Free energy of a spin-1/2 Heisenberg cluster of seven sites

Quantum spins a, b, c, d, e, f, g of size 1/2 have H = ΣJ S·S′ = a·b + b·c + b·d + c·d + c·e + d·e + e·f + e·g. With ħ and Boltzmann's constant 1, bound F = −T ln Z at T = 1/2.

Bounds are rounded outwards (lower ones down, upper ones up), and the gaps between them come from the printed numbers.

There are 2⁷ = 128 states. With X = S(S + 1) = 3/4, the means mₙ of Hⁿ over them are m₁ = 0, m₂ = ΣJ²XX′/3 = (8×(3/4)²)/3 = 3/2 and, with two triangles, bcd and cde, m₃ = (2/3)ΣΠ(JX) − ΣJ³XX′/6 = (2/3)(2×27/64) − (9/2)/6 = −3/16. Exact integer traces give the next ones as 39/8, −165/64, 5235/256, −2625/128.

Adding angular momenta, b·(a + c + d) ≥ −5/4, (c·d + c·e + d·e) ≥ −3/4 and e·(f + g) ≥ −1, so H ≥ −3. Parallel spins give the ceiling 2.

Z/128 is the mean over the spectrum of φ(x) = exp(−2x), whose derivatives alternate in sign. A Gauss, Radau or Lobatto rule replaces the spectrum by a few weighted nodes with the same first K moments. It fixes none, one or both of those two ends as nodes, and the others are the roots of an orthogonal polynomial. By Hermite's remainder it overestimates Z if it has a node at −3, and otherwise underestimates it.
K = 2: Radau gives (1/7) φ(−3) + (6/7) φ(1/2) ≈ 57.63 + 0.32, so F ≥ −4.456.
   Radau gives (8/11) φ(−3/4) + (3/11) φ(2) ≈ 3.259 + 0.005, so F ≤ −3.017.
K = 3: Lobatto gives (22/325) φ(−3) + 0.7250 φ(−7/24) + (57/275) φ(2) ≈ 27.31 + 1.30 + 0.004, so F ≥ −4.103.
   Gauss, from the roots of 8x² + x − 12, gives 0.4745 φ((−1 − √385)/16) + 0.5255 φ((−1 + √385)/16) ≈ 6.248 + 0.051, so F ≤ −3.346.
K = 4: Radau, from the roots of 304x² − 184x − 345, gives (37/981) φ(−3) + 0.5615 φ(−0.8048) + 0.40075 φ(1.410) ≈ 15.22 + 2.81 + 0.02, so F ≥ −3.873.
   Radau, from the roots of 352x² + 488x − 195, gives 0.284578 φ(−1.71027) + 0.5633 φ(0.3239) + (333/2189) φ(2) ≈ 8.704 + 0.295 + 0.003, so F ≤ −3.524.
K = 5: Lobatto, from the roots of 2012x² + 1108x − 1605, gives 0.02339 φ(−3) + 0.3984 φ(−1.210) + 0.4506 φ(0.6593) + 0.1276 φ(2) ≈ 9.436 + 4.480 + 0.121 + 0.002, so F ≥ −3.747.
   Gauss, from the roots of 592x³ + 384x² − 1876x − 465, gives 0.17142 φ(−2.0231) + 0.5343 φ(−0.2404) + 0.2943 φ(1.615) ≈ 9.802 + 0.864 + 0.012, so F ≤ −3.610.
K = 6: Radau, from the roots of 39280x³ − 4576x² − 106284x + 3255, gives 0.01408 φ(−3) + 0.2512 φ(−1.603) + 0.4799 φ(0.03060) + 0.2548 φ(1.689) ≈ 5.68 + 6.20 + 0.45 + 0.01, so F ≥ −3.683.
   Radau, from the roots of 32880x³ + 56128x² − 55948x − 45105, gives 0.12064 φ(−2.1973) + 0.4656 φ(−0.5822) + 0.3142 φ(1.072) + 0.09960 φ(2) ≈ 9.77 + 1.49 + 0.04 + 0.002, so F ≤ −3.638.

Twenty traces took <0.01 s. Gaps are relative to −T ln 128 − F, which is 1.22 at the last row's midpoint, and K = 11 is skipped.
K | F ≥ | F ≤ | gap
6 | −3.683 | −3.638 | 3.7%
7 | −3.660 | −3.647 | 1.1%
8 | −3.6532 | −3.6501 | 0.25%
9 | −3.65109 | −3.65057 | 0.043%
10 | −3.65082 | −3.65070 | 0.0098%
12 | −3.6507361 | −3.6507331 | 0.00025%
13 | −3.65073401 | −3.65073364 | 3.0×10⁻⁵%
For the lower bound at K = 6, the bond-by-bond floor −6 gives −4.084, and the floor −2.51 from a certified diagonalization gives −3.660.

The susceptibility has χT = tr M²e^(−H/T)/Z, with M = ΣSᶻ. The same rules bound that trace, on the spectrum weighted by M², and it is divided by the opposite bound on Z. The mean of M² over all states is ΣX/3 = 7/4, that of M²H is (2/9)ΣJXX′ = 1, and higher powers of H give 49/16, 211/64, 10, 2561/256. With K = 12:
T | F ≥ | F ≤ | χT ≥ | χT ≤
2 | −10.078 | −10.077 | 1.317 | 1.318
1 | −5.566 | −5.565 | 1.037 | 1.038
1/2 | −3.651 | −3.650 | 0.811 | 0.812
1/4 | −2.957 | −2.955 | 0.795 | 0.800
1/8 | −2.73 | −2.69 | 0.63 | 1.02